A conformal image of the disc, of degree 8

The region is the image of |z| < 1 under f = z + z²/8 + z³/12 − z⁴/16 − z⁸/64. Bound the lowest eigenvalue λ of the continuum −∇² with a hard wall.

Bounds are rounded outwards (lower ones down, upper ones up). Gaps and percentages come from the printed bounds.

Here f′ = 1 + z/4 + z²/4 − z³/4 − z⁷/8, and 1/4 + 1/4 + 1/4 + 1/8 ≤ 1, so Re f′ > 0 and f is one-to-one. Pulled back to the disc, with z = r exp(iθ), the problem is −∇²ψ = λ|f′|²ψ. The area is π(1 + 1/32 + 1/48 + 1/64 + 1/512) ≤ 1.06967π, so with j = 2.4048255…, Faber–Krahn gives λ ≥ j²/1.06967 ≥ 5.406. The trial state 1 − r² gives λ ≤ 1/(1/6 + 1/384 + 1/960 + 1/1920 + 1/46080) ≤ 5.853. The torsion function solves −∇²w₁ = |f′|² term by term:

source | term of w₁ | ∫source×w₁/π
1 | (1 − r²)/4 | 0.129742
r²/16 | (1 − r⁴)/256 | 0.002720
r⁴/16 | (1 − r⁶)/576 | 0.001365
r⁶/16 | (1 − r⁸)/1024 | 0.000821
r¹⁴/64 | (1 − r¹⁶)/16384 | 0.000057
r/2 × cos θ | (r − r³)/16 × cos θ | 7/2560
r³/8 × cos θ | (r − r⁵)/192 × cos θ | 0.000342
−r⁵/8 × cos θ | −(r − r⁷)/384 × cos θ | −0.000205
r²/2 × cos 2θ | (r² − r⁴)/24 × cos 2θ | 0.000738
−r⁴/8 × cos 2θ | −(r² − r⁶)/256 × cos 2θ | −0.000110
−r³/2 × cos 3θ | −(r³ − r⁵)/32 × cos 3θ | 1/2560
r¹⁰/16 × cos 4θ | (r⁴ − r¹²)/2048 × cos 4θ | 0.000001
−r⁹/16 × cos 5θ | −(r⁵ − r¹¹)/1536 × cos 5θ | 0.000001
−r⁸/16 × cos 6θ | −(r⁶ − r¹⁰)/1024 × cos 6θ | 0.000001
−r⁷/4 × cos 7θ | −(r⁷ − r⁹)/128 × cos 7θ | 0.000014

The last column adds up to m₁ ≤ 0.13862. The disc with the same torsional rigidity πm₁ has a lower level (Kohler-Jobin), so λ ≥ j²/√(8m₁) ≥ 5.4917. Iterate −∇²wₙ₊₁ = |f′|²wₙ exactly, with mₙ = ∫|f′|²wₙ/π and m₀ = area/π. Then wₙ has the energy m₂ₙ₋₁/m₂ₙ, an upper bound, and the variance m₂ₙ₋₂/m₂ₙ − (m₂ₙ₋₁/m₂ₙ)². From below, Payne–Rayner's (∫ψ)² ≥ (4π/λ)∫ψ² gives λ²ⁿ⁺¹ ≥ 4/m₂ₙ, and Temple can use λ₂ ≥ 10.8, twice Faber–Krahn's bound (Krahn–Szegő).

n | m₂ₙ₋₁ | m₂ₙ | variance | Payne–Rayner | Temple | upper | Temple's gap/upper | time so far
1 | 0.1386110 | 0.02406150 | 11.27 | 5.4985 | 3.524 | 5.761 | 39% | 4 ms
2 | 0.004313877 | 0.0007775937 | 0.166 | 5.5240 | 5.516 | 5.548 | 0.58% | 30 ms
3 | 0.0001403055 | 2.532108×10⁻⁵ | 0.0060 | 5.5290 | 5.5399 | 5.5411 | 0.022% | 0.1 s

The best mixtures of the first two, three and four iterates put λ in [5.526, 5.542], [5.540737, 5.540787] and [5.540781, 5.540782]. Against the last upper bound, Faber–Krahn is 2.4% too low, and Kohler-Jobin 0.89%.